Free energy of the three-state Potts antiferromagnet in a field on the martini lattice

The infinite martini lattice has sites A, B, C and D in each cell (x,y). The bonds are A–B, A–C, A–D(0,−1), B–C, B–D(−1,0), C–D and their translates, where a bare letter means cell 0. Each site has a colour a, b or c. δᵢⱼ is 1 for equal colours, uᵢ is 1 for colour a, and both are otherwise 0. The Boltzmann weight has a factor (1/3)^δᵢⱼ for each bond and 2^uᵢ for each site. Z sums these weights on a box of N sites with free boundaries. Bound p = lim (ln Z)/N, which is −βf per site.

Bounds are rounded outwards (lower ones down, upper ones up). Gaps and percentages come from the printed numbers.

Give the states a, b, c independent probabilities (7/17, 5/17, 5/17) on every site. By Gibbs–Bogoliubov, p is at least any state's entropy plus its mean log weight, here 1.0852 + 0.5138 ln(1/3) + (7/17) ln 2, so p ≥ 0.8061.

Order the sites by y, then x, then letter, and write the weight as a product of one factor W per site, which depends on that site and on a few earlier ones, its shield. Summing over the last site turns its W into a number R(shield), and so on backwards, so each site multiplies Z by between min R and max R. Moving a positive factor from some sites in one W to their translates in another leaves p unchanged, and can make R more even. Each site is numbered 0, and its shield 1, 2, … is the first k of its list, but always includes those before the semicolon, with which it interacts.
A: D(0,−1); D(−1,0), D(1,−1), D(2,−1), D(3,−1), D(−2,0)
B: A, D(−1,0); D(1,−1), D(2,−1), D(3,−1), D(−2,0)
C: B, A; D(1,−1), D(−1,0), D(2,−1), D(3,−1)
D: C; D(1,−1), D(−1,0), D(2,−1), D(3,−1), D(−2,0)
Shield states are listed up to exchanging b and c.

With nothing moved, only the sites that interact with site 0 matter.
A: W = (1/3)^δ₀₁ · 2^u₀, so R(a) = 2/3 + 2 = 8/3, R(b) = 2 + 1/3 + 1 = 10/3.
B: W = (1/3)^(δ₀₁ + δ₀₂) · 2^u₀, so R(aa) = 2/9 + 2 = 20/9, R(ab) = R(ba) = 2/3 + 1/3 + 1 = 2, R(bb) = 2 + 1/9 + 1 = 28/9, R(bc) = 2 + 2×1/3 = 8/3.
C: W = (1/3)^(δ₀₁ + δ₀₂) · 2^u₀, so R(aa) = 2/9 + 2 = 20/9, R(ab) = R(ba) = 2/3 + 1/3 + 1 = 2, R(bb) = 2 + 1/9 + 1 = 28/9, R(bc) = 2 + 2×1/3 = 8/3.
D: W = (1/3)^δ₀₁ · 2^u₀, so R(a) = 2/3 + 2 = 8/3, R(b) = 2 + 1/3 + 1 = 10/3.
Hence 8/3 × 2 × 2 × 8/3 ≤ e^(4p) ≤ 10/3 × 28/9 × 28/9 × 10/3, and 0.836 ≤ p ≤ 1.170.

At k = 1, move factors from 1,2 of C to 0,1 of B; 1 of A to 0 of D; 1 of B to 0 of A; 2 of B to 0 of D; 2 of C to 0 of A; 1 of C to 0 of B and 1 of D to 0 of C.
A: W = (1/3)^δ₀₁ · 2^u₀ · (8/7)^u₁ · (9/10)^u₀ · (11/13)^u₀, so R(a) = 264/455 + 2×8/7 = 1304/455, R(b) = 99/65 + 1/3 + 1 = 557/195.
B: W = (1/3)^(δ₀₁ + δ₀₂) · 2^u₀ · (5/4)^δ₀₁ · (10/9)^u₁ · (8/7)^u₂ · (11/13)^u₀, so R(aa) = 0.298 + 2×1.270 = 2.838, R(ab) = 0.7835 + 0.3704 + 1.1111 = 2.265, R(ba) = 0.645 + 0.476 + 1.143 = 2.264, R(bb) = 1.692 + 0.139 + 1 = 2.831, R(bc) = 1.692 + 0.417 + 0.333 = 2.442.
C: W = (1/3)^(δ₀₁ + δ₀₂) · 2^u₀ · (4/5)^δ₁₂ · (13/11)^(u₁ + u₂) · (7/8)^u₀, so R(aa) = 0.2173 + 2×1.1174 ≈ 2.452, R(ab) = R(ba) = 0.689 + 0.394 + 1.182 = 2.265, R(bb) = 1.400 + 0.089 + 0.800 = 2.289, R(bc) = 1.7500 + 2×0.3333 ≈ 2.417.
D: W = (1/3)^δ₀₁ · 2^u₀ · (7/8)^(2u₀ − u₁), so R(a) = 7/12 + 2×8/7 = 241/84, R(b) = 49/32 + 1/3 + 1 = 275/96.
Hence, rounding outwards, 557/195 × 2.263 × 2.265 × 275/96 ≤ e^(4p) ≤ 1304/455 × 2.839 × 2.452 × 241/84, and 0.934 ≤ p ≤ 1.012.

At k = 2, move factors from 1,2 of B to 0,2 of A; 1,2 of C to 0,1 of B; 1 of A to 0 of D; 1 of B to 0 of A; 2 of B to 0 of D; 2 of C to 0 of A; 1 of C to 0 of B and 1 of D to 0 of C.
A: W = (1/3)^δ₀₁ · 2^u₀ · (11/9)^δ₀₂ · (10/9)^u₁ · (7/8)^u₀ · (11/13)^u₀, so R(aa) = 0.6703 + 2×1.1111 ≈ 2.893, R(ab) = 0.5484 + 1.3580 + 1.1111 ≈ 3.018, R(ba) = 1.810 + 0.333 + 1 = 3.143, R(bb) = 1.481 + 0.407 + 1 = 2.888, R(bc) = 1.481 + 0.333 + 1.222 = 3.036.
B: W = (1/3)^(δ₀₁ + δ₀₂) · 2^u₀ · (9/11)^δ₁₂ · (14/11)^δ₀₁ · (8/7)^u₁ · (7/6)^u₂ · (11/13)^u₀, so R(aa) = 0.261 + 2×1.091 = 2.443, R(ab) = 0.8205 + 0.3810 + 1.1429 ≈ 2.344, R(ba) = 0.658 + 0.495 + 1.167 = 2.320, R(bb) = 1.384615 + 0.115702 + 0.818182 ≈ 2.318, R(bc) = 1.6923 + 0.4242 + 0.3333 ≈ 2.450.
C: W = (1/3)^(δ₀₁ + δ₀₂) · 2^u₀ · (11/14)^δ₁₂ · (13/11)^(u₁ + u₂) · (7/8)^u₀, so R(aa) = 0.2134 + 2×1.0974 ≈ 2.408, R(ab) = R(ba) = 0.689 + 0.394 + 1.182 = 2.265, R(bb) = 1.375 + 0.087 + 0.786 = 2.248, R(bc) = 1.7500 + 2×0.3333 ≈ 2.417.
D: W = (1/3)^δ₀₁ · 2^u₀ · (9/10)^u₀ · (6/7)^u₀ · (8/7)^u₁, so R(aa) = R(ab) = 144/245 + 2×8/7 = 704/245, R(ba) = R(bb) = R(bc) = 54/35 + 1/3 + 1 = 302/105.
Hence, rounding outwards, 2.888 × 2.318 × 2.248 × 704/245 ≤ e^(4p) ≤ 3.144 × 2.450 × 2.417 × 302/105, and 0.941 ≤ p ≤ 0.996.

Next, arbitrary moved factors are optimized for each side separately, the lower one by a local search. The upper bound is then the Markov entropy decomposition, which replaces the entropy per site by that of a site given its shield. Gaps are relative to Δ = p − 0.7804, the gain over uniformly random states, which is 0.184 at the midpoint of the best bounds.
k | shield states | p ≥ | p ≤ | gap/Δ | time
1 | 14 | 0.945 | 0.996 | 28% | 0.2 s
2 | 20 | 0.9623 | 0.9670 | 2.6% | 0.2 s
3 | 56 | 0.96389 | 0.96428 | 0.21% | 0.2 s
4 | 164 | 0.96398 | 0.96411 | 0.071% | 0.3 s
5 | 488 | 0.9640517 | 0.9640614 | 0.0053% | 0.6 s
6 | 1,460 | 0.9640558 | 0.9640590 | 0.0017% | 6 s

The Bethe approximation, 0.9766, lies 6.8% of Δ above the best upper bound. At k = 5, the upper bound is 1.170 with nothing moved, 1.0525 with one-site factors, 0.964322 with pairs, 0.9640625 with triples and 0.9640614 with four-site factors, as with all factors.

The local distribution that attains the k = 6 upper bound has, uncertified, ⟨δᵢⱼ⟩ = 0.168 and ⟨uᵢ⟩ = 0.401, against 0.343 and 0.412 in the product state. With the weight 2^(uᵢ) changed to w^(uᵢ), the bounds on p are these.
w | product state ≥ | k = 5 ≥ | k = 5 ≤
5/4 | 0.626 | 0.7864930 | 0.7864994
3/2 | 0.692 | 0.8528322 | 0.8528396
5/3 | 0.733 | 0.8926362 | 0.8926443
2 | 0.806 | 0.9640517 | 0.9640614
5/2 | 0.899 | 1.055830 | 1.055843
3 | 0.980 | 1.134393 | 1.134407
5 | 1.226 | 1.371663 | 1.371680